Critical couplings of two, three and many bosons with the attraction e^(−r) + (1/r)e^(−4r)

In the 3D continuum (ħ = 1), N bosons have H = Σ pᵢ²/2 − gΣ v(rᵢⱼ), with v = e^(−r) + (1/r)e^(−4r). Let g(N) be the infimum of the g at which H takes negative values. Bound g(3), and compare with g(2).

Final and intermediate bounds are rounded outwards (lower ones down, upper ones up), with the terms of ⟨v⟩ rounded down and the closing ranges of g inwards. Gaps come from the printed bounds.

1. Reduction to a pair. Since Σ pᵢ² ≥ Σ (pᵢ − pⱼ)²/N, H is at least 2/N of a sum of two-body Hamiltonians with coupling Ng/2. So g(N) ≥ 2g(2)/N. As v ≥ 0, by Birman and Schwinger 1/g(2) is the largest eigenvalue of the s-wave kernel K = √v(r)·min(r, r′)·√v(r′) on r > 0. No eigenvalue is negative, so the largest lies between tr K²/tr K and √(tr K²) ≤ tr K.

2. The trace. tr K = ∫rv dr = 1 + 1/4 = 5/4, so g(2) ≥ 0.8 and g(3) ≥ 2·0.8/3 = 8/15 ≥ 0.533.

3. The trace of the square. tr K² = 2∫vI dr, where I = ∫₀ʳ s²v ds = 33/16 − (2 + 2r + r²)e^(−r) − (1/16 + r/4)e^(−4r). The 1/r terms give ∫Σ c·e^(−ar)dr/r = −Σ c ln a, as Σc = 0. Collecting equal exponents, tr K² = 2(33/16 − 7/4 − 0.4625 − 1/32 − (33/16)·ln(4) + 2·ln(5) + (1/16)·ln(8)) ≈ 0.61672. So 1.273 ≤ 1/√(tr K²) ≤ g(2) ≤ tr K/tr K² ≤ 2.027, and g(3) ≥ 2·1.273/3 = 1273/1500 ≥ 0.848.

4. Three bosons. In exp(−0.2(r₁₂ + r₁₃ + r₂₃)), integrating out the third particle gives r₁₂ the density (64r²/875 + 128r³/4375 + 256r⁴/65625)e^(−0.8r), so ⟨v⟩ ≥ 0.025083 + 0.016722 + 0.004954 + 0.003174 + 0.000529 + 0.000044 = 0.050506. By parts, the kinetic energy for each pair is 0.2⟨1/r⟩ = 2/35, and ⟨H⟩ < 0 once g⟨v⟩ exceeds it. So g(3) ≤ (2/35)/0.050506 ≤ 1.132.

5. Many bosons. With all in e^(−r/2), r₁₂ has the density (r²/16 + r³/16 + r⁴/48)e^(−r), so ⟨v⟩ ≥ 0.015625 + 0.023437 + 0.015625 + 0.0025 + 0.001 + 0.0002 = 0.058387. The relative kinetic energy is (1/8)(N − 1), against gN(N − 1)⟨v⟩/2. So N·g(N) ≤ (1/4)/0.058387 ≤ 4.282, while step 1 gives N·g(N) ≥ 2.546.

Result: 0.848 ≤ g(3) ≤ 1.132. Relative to the lower bound on g(2), 1.273, the gaps are 47.1% (trace) and 22.3% (trace of the square). For 1.132 < g < 1.273, three bind and two don't. For 0.714 < g < 0.848, six have negative energy and three don't. Numerically g(2) ≈ 1.325 (uncertified).

Second case. N bosons have H = Σ pᵢ²/2 − gΣ v(rᵢⱼ), with v = e^(−r) + (8/r)e^(−4r).

1. Reduction to a pair. As in the last case.

2. The trace. tr K = ∫rv dr = 1 + 2 = 3, so g(2) ≥ 0.3333 and g(3) ≥ 2·0.3333/3 = 0.2222.

3. The trace of the square. tr K² = 2∫vI dr, where I = ∫₀ʳ s²v ds = 5/2 − (2 + 2r + r²)e^(−r) − (1/2 + 2r)e^(−4r). Collecting equal exponents, tr K² = 2(5/2 − 7/4 − 3.7 − 2 − 20·ln(4) + 16·ln(5) + 4·ln(8)) ≈ 2.7858. So 0.5991 ≤ 1/√(tr K²) ≤ g(2) ≤ tr K/tr K² ≤ 1.077, and g(3) ≥ 2·0.5991/3 = 0.3994.

4. Three bosons. In exp(−(3/4)(r₁₂ + r₁₃ + r₂₃)), integrating out the third particle gives r₁₂ the density (27r²/7 + 81r³/14 + 81r⁴/28)e^(−3r), so ⟨v⟩ ≥ 0.1205 + 0.1356 + 0.0678 + 0.6297 + 0.2698 + 0.0578 = 1.2812. By parts, the kinetic energy for each pair is (3/4)⟨1/r⟩ = 45/56, and ⟨H⟩ < 0 once g⟨v⟩ exceeds it. So g(3) ≤ (45/56)/1.2812 ≤ 0.6273.

5. Many bosons. With all in e^(−5r/2), r₁₂ has the density (125r²/16 + 625r³/16 + 3125r⁴/48)e^(−5r), so ⟨v⟩ ≥ 0.0723 + 0.1808 + 0.2009 + 0.7716 + 0.8573 + 0.4762 = 2.5591. The relative kinetic energy is (25/8)(N − 1), against gN(N − 1)⟨v⟩/2. So N·g(N) ≤ (25/4)/2.5591 ≤ 2.443, while step 1 gives N·g(N) ≥ 1.1982.

Result: 0.3994 ≤ g(3) ≤ 0.6273. Relative to the lower bound on g(2), 0.5991, the gaps are 67.6% (trace) and 38.0% (trace of the square). As 0.6273 ≥ 0.5991, no window is proved for three. For 0.349 < g < 0.3994, seven have negative energy and three don't. Numerically g(2) ≈ 0.6463 (uncertified).

Third case. N bosons have H = Σ pᵢ²/2 − gΣ v(rᵢⱼ), with v = e^(−r) + (48/r)e^(−4r).

1. Reduction to a pair. As in the last case.

2. The trace. tr K = ∫rv dr = 1 + 12 = 13, so g(2) ≥ 0.07692 and g(3) ≥ 2·0.07692/3 ≥ 0.0512.

3. The trace of the square. tr K² = 2∫vI dr, where I = ∫₀ʳ s²v ds = 5 − (2 + 2r + r²)e^(−r) − (3 + 12r)e^(−4r). Collecting equal exponents, tr K² = 2(5 − 7/4 − 22.2 − 72 − 240·ln(4) + 96·ln(5) + 144·ln(8)) ≈ 60.570. So 0.1284 ≤ 1/√(tr K²) ≤ g(2) ≤ tr K/tr K² ≤ 0.2147, and g(3) ≥ 2·0.1284/3 = 0.0856.

4. Three bosons. In exp(−(3/2)(r₁₂ + r₁₃ + r₂₃)), integrating out the third particle gives r₁₂ the density (216r²/7 + 648r³/7 + 648r⁴/7)e^(−6r), so ⟨v⟩ ≥ 0.179 + 0.231 + 0.132 + 14.811 + 8.886 + 2.666 = 26.905. By parts, the kinetic energy for each pair is (3/2)⟨1/r⟩ = 45/14, and ⟨H⟩ < 0 once g⟨v⟩ exceeds it. So g(3) ≤ (45/14)/26.905 ≤ 0.1195.

5. Many bosons. With all in e^(−4r), r₁₂ has the density (32r² + 256r³ + 2048r⁴/3)e^(−8r), so ⟨v⟩ ≥ 0.087 + 0.234 + 0.277 + 10.666 + 14.222 + 9.481 = 34.967. The relative kinetic energy is 8(N − 1), against gN(N − 1)⟨v⟩/2. So N·g(N) ≤ 16/34.967 ≤ 0.4576, while step 1 gives N·g(N) ≥ 0.2568.

Result: 0.0856 ≤ g(3) ≤ 0.1195. Relative to the lower bound on g(2), 0.1284, the gaps are 53.2% (trace) and 26.4% (trace of the square). For 0.1195 < g < 0.1284, three bind and two don't. For 0.0763 < g < 0.0856, six have negative energy and three don't. Numerically g(2) ≈ 0.1347 (uncertified).